The order of the low levels of two electrons on six charges 5/4 (triangular prism, R = 1.5 bohr)

Two electrons move in the continuum around fixed point charges: a right triangular prism with every edge R has X(1), X(2) and X(3) at its base, and X(4), X(5) and X(6) above them in that order, where R = 1.5. In atomic units Ĥ = h₁ + h₂ + 1/r₁₂, with h = −∇²/2 − (5/4)/r_X(1) − (5/4)/r_X(2) − (5/4)/r_X(3) − (5/4)/r_X(4) − (5/4)/r_X(5) − (5/4)/r_X(6). Energies omit the Coulomb energy among the centres, 9·(25/16)/1.5 + 6·(25/16)/2.1213 ≈ 13.794. The point group is D3h, with X(1) at (0.87, 0, −0.75) and the others placed by symmetry. Levels are numbered 1¹A₁′, 2¹A₁′, … in each sector. How much of their order can be proved?

Bounds are rounded outwards (lower ones down, upper ones up). Gaps come from the printed numbers.

The states of h below −1.44 are counted by the eigenvalues above 1 of its Birman–Schwinger kernel. Expanding that in 1224 Sturmians, with a bound on the rest, shows that eigenvalue number 27 is at most 0.953, so there are only 26: 6×a₁′ + 3×a₂″ + 5×e′ + 3×e″ + a₂′. Gaussian orbitals |i⟩ approximate those, and 2×a₁′ + e′ more allow for correlation. Bounds on their residuals prove h ≥ Σ eᵢ|i⟩⟨i| − 1.44(1 − P), where P projects on all 30. These are the main ones used below, with their radius about the centre of charge and their e:

orbital | √⟨r²⟩ | e
1a₁′ | 1.11 | −5.262
1a₂″ | 1.38 | −4.234
1e′ | 1.41 | −4.005
1e″ | 1.67 | −3.055
2a₁′ | 2.0 | −2.772
3a₁′ | 2.0 | −2.603
2e′ | 1.9 | −2.571

Without repulsion a configuration has its bare energy, the sum of its e. A state with an electron outside P is only known to lie above −5.262 − 1.44 = −6.702, a ceiling on every bound from these orbitals. Bazley's projection restores part of the repulsion: by Cauchy–Schwarz, 1/r₁₂ is at least the operator that is (Q r₁₂ Q)⁻¹ on a set Q of configurations and 0 elsewhere, so that replacement lowers every level. Here Q holds all 900 products, and the true Ĥ in the same space gives upper bounds (31 s). Each gap is relative to the level's distance below the one-electron ion at −5.261.

level | leading configuration (uncertified) | its bare energy | lower | upper | gap
1¹A₁′ | (1a₁′)² 97% | −5.262 − 5.262 = −10.524 | −9.748 | −9.710 | 0.85%
1³A₂″ | 1a₁′ 1a₂″ over 99% | −5.262 − 4.234 = −9.496 | −8.939 | −8.922 | 0.46%
1³E′ | 1a₁′ 1e′ 99% | −5.262 − 4.005 = −9.267 | −8.702 | −8.683 | 0.56%
1¹A₂″ | 1a₁′ 1a₂″ 97% | −5.262 − 4.234 = −9.496 | −8.690 | −8.609 | 2.4%
1¹E′ | 1a₁′ 1e′ 96% | −5.262 − 4.005 = −9.267 | −8.507 | −8.439 | 2.1%
2¹A₁′ | (1a₂″)² 87% | −4.234 − 4.234 = −8.468 | −7.843 | −7.800 | 1.7%
1¹E″ | 1a₁′ 1e″ 59% | −5.262 − 3.055 = −8.317 | −7.831 | −7.813 | 0.71%
1³E″ | 1a₁′ 1e″ 95% | −5.262 − 3.055 = −8.317 | −7.767 | −7.731 | 1.5%
2³E″ | 1a₂″ 1e′ 95% | −4.234 − 4.005 = −8.239 | −7.669 | −7.641 | 1.2%
1³A₁′ | 1a₁′ 2a₁′ 97% | −5.262 − 2.772 = −8.034 | −7.543 | −7.524 | 0.84%
2¹E″ | 1a₂″ 1e′ 56% | −4.234 − 4.005 = −8.239 | −7.477 | −7.371 | 5.0%
2¹E′ | (1e′)² 64% | −4.005 − 4.005 = −8.010 | −7.465 | −7.444 | 0.96%
1³A₂′ | (1e′)² 99% | −4.005 − 4.005 = −8.010 | −7.465 | −7.442 | 1.1%
3¹A₁′ | 1a₁′ 2a₁′ 89% | −5.262 − 2.772 = −8.034 | −7.459 | −7.404 | 2.6%
4¹A₁′ | 1a₁′ 3a₁′ 48% | −5.262 − 2.603 = −7.865 | −7.363 | −7.309 | 2.6%
2³A₁′ | 1a₁′ 3a₁′ 97% | −5.262 − 2.603 = −7.865 | −7.360 | −7.341 | 0.91%
2³E′ | 1a₁′ 2e′ 98% | −5.262 − 2.571 = −7.833 | −7.325 | −7.304 | 1.0%
5¹A₁′ | (1e′)² 56% | −4.005 − 4.005 = −8.010 | −7.251 | −7.188 | 3.3%
3¹E′ | 1a₁′ 2e′ 62% | −5.262 − 2.571 = −7.833 | −7.228 | −7.169 | 3.1%

The same calculation puts every other level at −7.037 or above, so exactly 6·1 + 5·2 + 4·3 + 4·6 = 52 states lie lower, counting each level's spin and spatial degeneracy. The proved order is 1¹A₁′ < 1³A₂″ < {1³E′, 1¹A₂″} < 1¹E′ < {2¹A₁′, 1¹E″} < 1³E″ < 2³E″ < 1³A₁′ < {2¹E″, 2¹E′, 1³A₂′, 3¹A₁′} < {4¹A₁′, 2³A₁′, 2³E′} < {5¹A₁′, 3¹E′}, with chains of overlapping enclosures in braces. Within braces, 2³A₁′ lies below 2³E′. Repulsion puts 1³A₁′ below 2¹E″, although 1a₁′ 2a₁′ starts 0.205 above 1a₂″ 1e′.

Separate Temple–Lehmann bounds with correlated Gaussians narrow 1¹A₁′ to [−9.71591287, −9.71590609], 1³A₂″ to [−8.92438811, −8.92437906], 1³E′ to [−8.6854430, −8.6853596], 1³E″ to [−7.7387, −7.7373] and 2³E″ to [−7.6469, −7.6454].

Where one configuration makes up at least half of both a triplet and a singlet of the same symmetry, the best of these enclosures test Hund's rule. The means are those of the pure configuration in each spin:

configuration | levels | ⟨r₁₂⟩ | ⟨1/r₁₂⟩ | singlet − triplet | lower level
1a₁′ 1a₂″ | 1³A₂″, 1¹A₂″ | 1.92, 1.36 | 0.586, 0.947 | [0.23437906, 0.31538811] | triplet
1a₁′ 1e′ | 1³E′, 1¹E′ | 1.90, 1.44 | 0.597, 0.896 | [0.1783596, 0.2464430] | triplet
1a₁′ 1e″ | 1³E″, 1¹E″ | 1.90, 1.84 | 0.601, 0.721 | [−0.0937, −0.0743] | singlet
1a₂″ 1e′ | 2³E″, 2¹E″ | 1.87, 1.81 | 0.606, 0.736 | [0.1684, 0.2759] | triplet
1a₁′ 2a₁′ | 1³A₁′, 3¹A₁′ | 2.18, 2.09 | 0.533, 0.684 | [0.065, 0.139] | triplet
1a₁′ 2e′ | 2³E′, 3¹E′ | 2.10, 2.06 | 0.548, 0.612 | [0.076, 0.156] | triplet